Masses 1, 2, 5, 5 and 10 with charges 1, 2, 2, 2 and 2 in a 3D trap, at coupling 0.2

In the 3D continuum (ħ = 1), with no exchange symmetry imposed,
H = p₁²/2 + p₂²/4 + p₃²/10 + p₄²/10 + p₅²/20 + r₁²/2 + r₂² + r₃² + r₄² + r₅² + 0.4/r₁₂ + 0.4/r₁₃ + 0.4/r₁₄ + 0.4/r₁₅ + 0.8/r₂₃ + 0.8/r₂₄ + 0.8/r₂₅ + 0.8/r₃₄ + 0.8/r₃₅ + 0.8/r₄₅.
Bound the lowest energy E.

Final and intermediate bounds are rounded outwards (lower ones down, upper ones up), with their coefficients rounded in the safe direction. Gaps come from the printed bounds.

1. No repulsion. Dropping the positive repulsion leaves independent oscillators, so E ≥ (3/2)(1 + 1 + √10/5 + √10/5 + √5/5) ≥ 5.568.

2. Tangents. By convexity in r², g/r ≥ 3g/(2d) − gr²/(2d³):
d = 1.7: 0.4/r₁₂ ≥ 0.3529 − 0.082r₁₂²/2
d = 1.7: 0.4/r₁₃ ≥ 0.3529 − 0.082r₁₃²/2
d = 1.7: 0.4/r₁₄ ≥ 0.3529 − 0.082r₁₄²/2
d = 1.6: 0.4/r₁₅ ≥ 0.375 − 0.098r₁₅²/2
d = 1.4: 0.8/r₂₃ ≥ 0.8571 − 0.292r₂₃²/2
d = 1.4: 0.8/r₂₄ ≥ 0.8571 − 0.292r₂₄²/2
d = 1.4: 0.8/r₂₅ ≥ 0.8571 − 0.292r₂₅²/2
d = 1.3: 0.8/r₃₄ ≥ 0.9230 − 0.365r₃₄²/2
d = 1.3: 0.8/r₃₅ ≥ 0.9230 − 0.365r₃₅²/2
d = 1.3: 0.8/r₄₅ ≥ 0.9230 − 0.365r₄₅²/2
The potential is then at least 6.774 + Σ Kᵢⱼrᵢ·rⱼ/2, with K = [0.656, 0.082, 0.082, 0.082, 0.098; 0.082, 1.042, 0.292, 0.292, 0.292; 0.082, 0.292, 0.896, 0.365, 0.365; 0.082, 0.292, 0.365, 0.896, 0.365; 0.098, 0.292, 0.365, 0.365, 0.88].

3. A sum of squares. For symmetric B and the mass matrix M, Σ ‖(∇ⱼ + (Br)ⱼ)ψ‖²/(2mⱼ) ≥ 0 says that the kinetic energy plus r·BM⁻¹Br/2 is at least (3/2)Σ Bᵢᵢ/mᵢ. B = [0.79, 0.05, 0.06, 0.06, 0.08; 0.05, 1.41, 0.24, 0.24, 0.25; 0.06, 0.24, 1.99, 0.39, 0.44; 0.06, 0.24, 0.39, 1.99, 0.44; 0.08, 0.25, 0.44, 0.44, 2.73] leaves
K − BM⁻¹B = [0.02857, −0.00051, −0.00348, −0.00348, −0.00385; −0.00051, 0.01616, −0.00544, −0.00544, 0.00126; −0.00348, −0.00544, 0.0218, 0.0028, 0.00064; −0.00348, −0.00544, 0.0028, 0.0218, 0.00064; −0.00385, 0.00126, 0.00064, 0.00064, 0.01962],
which is diagonally dominant, hence nonnegative. Dropping it, E ≥ 6.774 + (3/2)(0.79 + 1.41/2 + 1.99/5 + 1.99/5 + 2.73/10) = 10.62.

4. A Gaussian trial state. In exp(−r·Cr/20), ⟨pᵢ²⟩ = 0.15Cᵢᵢ, and each Cartesian component has the covariance 5C⁻¹. A component of rᵢⱼ has the variance σ² = 5(C⁻¹ᵢᵢ + C⁻¹ⱼⱼ − 2C⁻¹ᵢⱼ), and ⟨1/rᵢⱼ⟩ = √(2/π)/σ. Take C = [8, 1, 1, 1, 1; 1, 13, 3, 3, 3; 1, 3, 19, 4, 5; 1, 3, 4, 19, 5; 1, 3, 5, 5, 23], whose leading minors are 8, 103, 1878, 33165, 681990, with C⁻¹ = [86790, −4980, −2700, −2700, −1950; −4980, 56745, −6210, −6210, −4485; −2700, −6210, 39908, −5558, −6540; −2700, −6210, −5558, 39908, −6540; −1950, −4485, −6540, −6540, 33165]/681990.
Kinetic energy: 0.075(8 + 13/2 + 19/5 + 19/5 + 23/10) = 1.83
Trap: (15/2)(86790 + 2·56745 + 2·39908 + 2·39908 + 2·33165)/681990 ≤ 4.6875
Repulsion: √(272796/π)·(0.4/√153495 + 0.4/√132098 + 0.4/√132098 + 0.4/√123855 + 0.8/√109073 + 0.8/√109073 + 0.8/√98880 + 0.8/√90932 + 0.8/√86153 + 0.8/√86153) ≤ 5.8498
So E ≤ 1.83 + 4.6875 + 5.8498 ≤ 12.368.

Result: 10.62 ≤ E ≤ 12.368. The gap is 25.7% of the trial energy's rise above step 1, 6.8.

Second case. With no exchange symmetry imposed,
H = p₁²/2 + p₂²/4 + p₃²/10 + p₄²/10 + p₅²/20 + r₁²/2 + r₂² + r₃² + r₄² + r₅² + 1/r₁₂ + 1/r₁₃ + 1/r₁₄ + 1/r₁₅ + 2/r₂₃ + 2/r₂₄ + 2/r₂₅ + 2/r₃₄ + 2/r₃₅ + 2/r₄₅.

1. No repulsion. Dropping the positive repulsion leaves independent oscillators, so E ≥ (3/2)(1 + 1 + √10/5 + √10/5 + √5/5) ≥ 5.56.

2. Tangents. By convexity in r², g/r ≥ 3g/(2d) − gr²/(2d³):
d = 2: 1/r₁₂ ≥ 0.75 − 0.125r₁₂²/2
d = 2: 1/r₁₃ ≥ 0.75 − 0.125r₁₃²/2
d = 2: 1/r₁₄ ≥ 0.75 − 0.125r₁₄²/2
d = 2: 1/r₁₅ ≥ 0.75 − 0.125r₁₅²/2
d = 1.8: 2/r₂₃ ≥ 1.666 − 0.343r₂₃²/2
d = 1.8: 2/r₂₄ ≥ 1.666 − 0.343r₂₄²/2
d = 1.7: 2/r₂₅ ≥ 1.764 − 0.408r₂₅²/2
d = 1.7: 2/r₃₄ ≥ 1.764 − 0.408r₃₄²/2
d = 1.7: 2/r₃₅ ≥ 1.764 − 0.408r₃₅²/2
d = 1.7: 2/r₄₅ ≥ 1.764 − 0.408r₄₅²/2
The potential is then at least 13.388 + Σ Kᵢⱼrᵢ·rⱼ/2, with K = [0.5, 0.125, 0.125, 0.125, 0.125; 0.125, 0.781, 0.343, 0.343, 0.408; 0.125, 0.343, 0.716, 0.408, 0.408; 0.125, 0.343, 0.408, 0.716, 0.408; 0.125, 0.408, 0.408, 0.408, 0.651].

3. A sum of squares. B = [0.68, 0.09, 0.1, 0.1, 0.1; 0.09, 1.18, 0.31, 0.31, 0.42; 0.1, 0.31, 1.68, 0.48, 0.52; 0.1, 0.31, 0.48, 1.68, 0.52; 0.1, 0.42, 0.52, 0.52, 2.05] leaves
K − BM⁻¹B = [0.02855, −0.0059, −0.00535, −0.00535, −0.0032; −0.0059, 0.02062, −0.00466, −0.00466, 0.00062; −0.00535, −0.00466, 0.02035, 0.00035, 0.00166; −0.00535, −0.00466, 0.00035, 0.02035, 0.00166; −0.0032, 0.00062, 0.00166, 0.00166, 0.02439],
which is diagonally dominant, hence nonnegative. Dropping it, E ≥ 13.388 + (3/2)(0.68 + 1.18/2 + 1.68/5 + 1.68/5 + 2.05/10) ≥ 16.60.

4. A Gaussian trial state. Take C = [6, 1, 1, 1, 1; 1, 10, 4, 4, 4; 1, 4, 14, 6, 6; 1, 4, 6, 14, 6; 1, 4, 6, 6, 16], whose leading minors are 6, 59, 728, 7872, 95104, with C⁻¹ = [16256, −1088, −480, −480, −384; −1088, 11680, −1840, −1840, −1472; −480, −1840, 9328, −2560, −2048; −480, −1840, −2560, 9328, −2048; −384, −1472, −2048, −2048, 7872]/95104.
Kinetic energy: 0.075(6 + 10/2 + 14/5 + 14/5 + 16/10) = 1.365
Trap: (15/2)(16256 + 2·11680 + 2·9328 + 2·9328 + 2·7872)/95104 ≤ 7.309
Repulsion: √(38041.6/π)·(1/√30112 + 1/√26544 + 1/√26544 + 1/√24896 + 2/√24688 + 2/√24688 + 2/√22496 + 2/√23776 + 2/√21296 + 2/√21296) ≤ 11.395
So E ≤ 1.365 + 7.309 + 11.395 ≤ 20.07.

Result: 16.60 ≤ E ≤ 20.07. The gap is 23.9% of the trial energy's rise above step 1, 14.51.

Third case. With no exchange symmetry imposed,
H = p₁²/2 + p₂²/4 + p₃²/10 + p₄²/10 + p₅²/20 + r₁²/2 + r₂² + r₃² + r₄² + r₅² + 2/r₁₂ + 2/r₁₃ + 2/r₁₄ + 2/r₁₅ + 4/r₂₃ + 4/r₂₄ + 4/r₂₅ + 4/r₃₄ + 4/r₃₅ + 4/r₄₅.

1. No repulsion. As in the last case.

2. Tangents. By convexity in r², g/r ≥ 3g/(2d) − gr²/(2d³):
d = 2.32: 2/r₁₂ ≥ 1.293 − 0.161r₁₂²/2
d = 2.3: 2/r₁₃ ≥ 1.304 − 0.165r₁₃²/2
d = 2.3: 2/r₁₄ ≥ 1.304 − 0.165r₁₄²/2
d = 2.23: 2/r₁₅ ≥ 1.345 − 0.181r₁₅²/2
d = 2.1: 4/r₂₃ ≥ 2.857 − 0.432r₂₃²/2
d = 2.1: 4/r₂₄ ≥ 2.857 − 0.432r₂₄²/2
d = 2.112: 4/r₂₅ ≥ 2.840 − 0.425r₂₅²/2
d = 2.1: 4/r₃₄ ≥ 2.857 − 0.432r₃₄²/2
d = 2.1: 4/r₃₅ ≥ 2.857 − 0.432r₃₅²/2
d = 2.1: 4/r₄₅ ≥ 2.857 − 0.432r₄₅²/2
The potential is then at least 22.371 + Σ Kᵢⱼrᵢ·rⱼ/2, with K = [0.328, 0.161, 0.165, 0.165, 0.181; 0.161, 0.55, 0.432, 0.432, 0.425; 0.165, 0.432, 0.539, 0.432, 0.432; 0.165, 0.432, 0.432, 0.539, 0.432; 0.181, 0.425, 0.432, 0.432, 0.53].

3. A sum of squares. B = [0.54, 0.13, 0.14, 0.14, 0.17; 0.13, 0.9, 0.48, 0.48, 0.48; 0.14, 0.48, 1.22, 0.54, 0.58; 0.14, 0.48, 0.54, 1.22, 0.58; 0.17, 0.48, 0.58, 0.58, 1.54] leaves
K − BM⁻¹B = [0.01722, −0.00274, −0.00094, −0.00094, −0.00066; −0.00274, 0.0129, 0.001, 0.001, 0.00162; −0.00094, 0.001, 0.01456, 0.00004, −0.00048; −0.00094, 0.001, 0.00004, 0.01456, −0.00048; −0.00066, 0.00162, −0.00048, −0.00048, 0.01418],
which is diagonally dominant, hence nonnegative. Dropping it, E ≥ 22.371 + (3/2)(0.54 + 0.9/2 + 1.22/5 + 1.22/5 + 1.54/10) ≥ 24.81.

4. A Gaussian trial state. Take C = [7, 1, 1, 1, 1; 1, 9, 5, 5, 6; 1, 5, 11, 6, 5; 1, 5, 6, 12, 5; 1, 6, 5, 5, 15], whose leading minors are 7, 62, 508, 4038, 42507, with C⁻¹ = [6204, −369, −234, −195, −123; −369, 8004, −1836, −1530, −2055; −234, −1836, 6093, −2007, −612; −195, −1530, −2007, 5412, −510; −123, −2055, −612, −510, 4038]/42507.
Kinetic energy: 0.075(7 + 9/2 + 11/5 + 12/5 + 15/10) = 1.32
Trap: (15/2)(6204 + 2·8004 + 2·6093 + 2·5412 + 2·4038)/42507 ≤ 9.404
Repulsion: √(17002.8/π)·(2/√14946 + 2/√12765 + 2/√12006 + 2/√10488 + 4/√17769 + 4/√16476 + 4/√16152 + 4/√15519 + 4/√11355 + 4/√10470) ≤ 20.101
So E ≤ 1.32 + 9.404 + 20.101 ≤ 30.83.

Result: 24.81 ≤ E ≤ 30.83. The gap is 23.8% of the trial energy's rise above step 1, 25.27.